Bounds on the hydrogen-migration energies of HAlO

HAlO lies in the yz plane, with z pointing from Al to O and H on the +y side. The geometries, and the symmetries whose lowest states are wanted, are (each labelled in its own group):
∠HAlO | Al–H | Al–O | state | configuration
50° | 1.68 Å | 1.65 Å | ¹A′ in Cs | 6a′² 7a′² 8a′² 2a″² 9a′²
70° | 1.62 Å | 1.65 Å | ¹A′ in Cs | 6a′² 7a′² 2a″² 8a′² 9a′²
90° | 1.60 Å | 1.64 Å | ¹A′ in Cs | 6a′² 7a′² 8a′² 2a″² 9a′²
180° | 1.57 Å | 1.60 Å | ¹A₁ in C₂v | 5σ² 6σ² 7σ² 2π⁴

At each geometry Ĥ is the Coulomb Hamiltonian of 10 electrons (12 more are frozen) in 9 orbitals: the highest occupied orbitals of restricted Hartree–Fock in cc-pVTZ, and the virtual combinations that complete the STO-3G space by largest overlap. Its rounded integrals define a finite-basis problem, not the continuum one. Bound the energy differences, in mEh, from k Lanczos steps on each Hartree–Fock (HF) determinant. Bounds are rounded outwards. Widths are taken from the printed bounds; other table entries, intermediate steps and diagnostics use unrounded values.

As exceptions, Ritz differences, bounds on differences and percentages based on them come from bounds that are already rounded. The percentage after “at least” is rounded down.

Count each spectrum from its own HF energy (−317.360 Eh at 180°), so that the first Lanczos element is a₁ = 0. Later diagonal elements are a_k, and off-diagonal ones b_k. β is the second level rounded down, proved by an untimed Cholesky factorization of the whole matrix with its lowest state lifted. Percentages are the largest uncertified weights of excitations.
∠HAlO | HF energy | states | second level | β | largest part of b₁² | b₁ | a₂ | b₂
50° | 35.81388 | 2744 | 65% 9a′ → 10a′ | 141 | 11% 8a′² → 10a′² | 329.15 | 1588.33 | 874.50
70° | 92.83738 | 2744 | 40% 9a′ → 10a′ | 60 | 10% 9a′² → 10a′² | 339.25 | 1495.60 | 965.65
90° | 79.17074 | 2744 | 36% 8a′ → 10a′ | 55 | 12% 9a′² → 10a′² | 338.35 | 1556.81 | 995.96
180° | 0 | 1436 | 90% 2π → 3π | 265 | 20% 2π² → 3π² | 318.92 | 1759.94 | 975.90

The lowest Ritz value U is an upper bound, and Temple's U − σ²/(β − U) a lower one. Lehmann's, the best from the same moments, is the lowest level after adding the diagonal element that makes β an eigenvalue. Take k = 2. At 180°, U = 1759.94/2 − √(1759.94²/4 + 318.92²) ≈ −56.01, with the residual σ = 975.90×56.01/√(318.92² + 56.01²) = 168.81, so Temple gives −56.01 − 168.81²/321.01 ≈ −144.8. Lehmann's extra element is 265 + 975.90²/(1759.94 − 265 + 318.92²/265) = 771.9, which gives −124.0. At 70°, U = 1495.60/2 − √(1495.60²/4 + 339.25²) ≈ −73.35, with the residual σ = 965.65×73.35/√(339.25² + 73.35²) = 204.07, so Temple gives −73.35 − 204.07²/133.35 ≈ −385.7. Lehmann's extra element is 60 + 965.65²/(1495.60 − 60 + 339.25²/60) = 338.0, which gives −311.1.

To enclose the difference between 70° and 180° (uncertified, 62.72), start from that of the HF energies, add a bound on the first one's correlation energy, and subtract the opposite bound on the second's. The correlation energies shown use Lehmann's bound:
k | ms | correlation, 180° | correlation, 70° | Ritz difference (no bound) | Temple | Lehmann | width/difference
1 | 14 | [−383.9, 0] | [−1918.2, 0] | 92.8 | [−1825.4, 476.8] | [−1825.4, 476.8] | 37
2 | 28 | [−124.0, −56.0] | [−311.1, −73.3] | 75.5 | [−236.9, 164.4] | [−162.3, 143.6] | 4.9
3 | 42 | [−86.9, −66.0] | [−166.8, −90.3] | 68.54 | [−54.4, 101.6] | [−8.0, 89.5] | 1.6
4 | 56 | [−77.3, −69.0] | [−128.1, −96.5] | 65.34 | [6.6, 80.7] | [33.7, 73.7] | 0.64
6 | 88 | [−73.1, −70.9] | [−107.3, −100.5] | 63.24 | [48.8, 69.1] | [56.4, 65.5] | 0.15
8 | 120 | [−72.12, −71.50] | [−103.3, −101.4] | 62.94 | [58.23, 64.64] | [61.03, 63.56] | 0.040
10 | 150 | [−71.86, −71.69] | [−102.30, −101.66] | 62.87 | [61.20, 63.30] | [62.22, 63.04] | 0.013
12 | 180 | [−71.753, −71.730] | [−101.99, −101.77] | 62.80 | [62.157, 62.838] | [62.577, 62.821] | 0.0039
16 | 240 | [−71.738, −71.735] | [−101.868, −101.837] | 62.74 | [62.610, 62.742] | [62.704, 62.739] | 0.00056

Against the uncertified −71.74 and −101.85, the printed upper bounds at k = 4 are off by 2.74 and 5.35, which cancel to 2.61 in their difference. In the enclosure they add, along with Lehmann's 5.56 and 26.25, to 39.9 before its own rounding. The first row to prove that 70° lies above 180° is k = 4. Correlation within this space lowers the difference by at least 32%.

∠HAlO | largest weights (uncertified) | correlation, k = 16 | above 180° | kJ/mol | CCSD(T), kJ/mol
50° | 93% RHF and 1.2% 8a′² → 10a′² | [−82.344, −82.336] | [25.204, 25.216] | [66.17, 66.21] | 78.3
70° | 89% RHF and 3.0% 9a′² → 10a′² | [−101.868, −101.837] | [62.704, 62.739] | [164.62, 164.73] | 165.2
90° | 89% RHF and 3.7% 9a′² → 10a′² | [−98.049, −98.002] | [52.856, 52.907] | [138.77, 138.91] | 138.3
180° | 94% RHF and 1.3% 2π² → 3π² | [−71.738, −71.735] | 0 | 0 | 0

No other symmetry of the same spin in this space falls below these bounds. So in this model any path from 180° through the 70° geometry climbs at least 164.62 kJ/mol; other paths are not bounded. The last column, uncertified, correlates the valence electrons in all of cc-pVTZ. It agrees to 1% for 70°.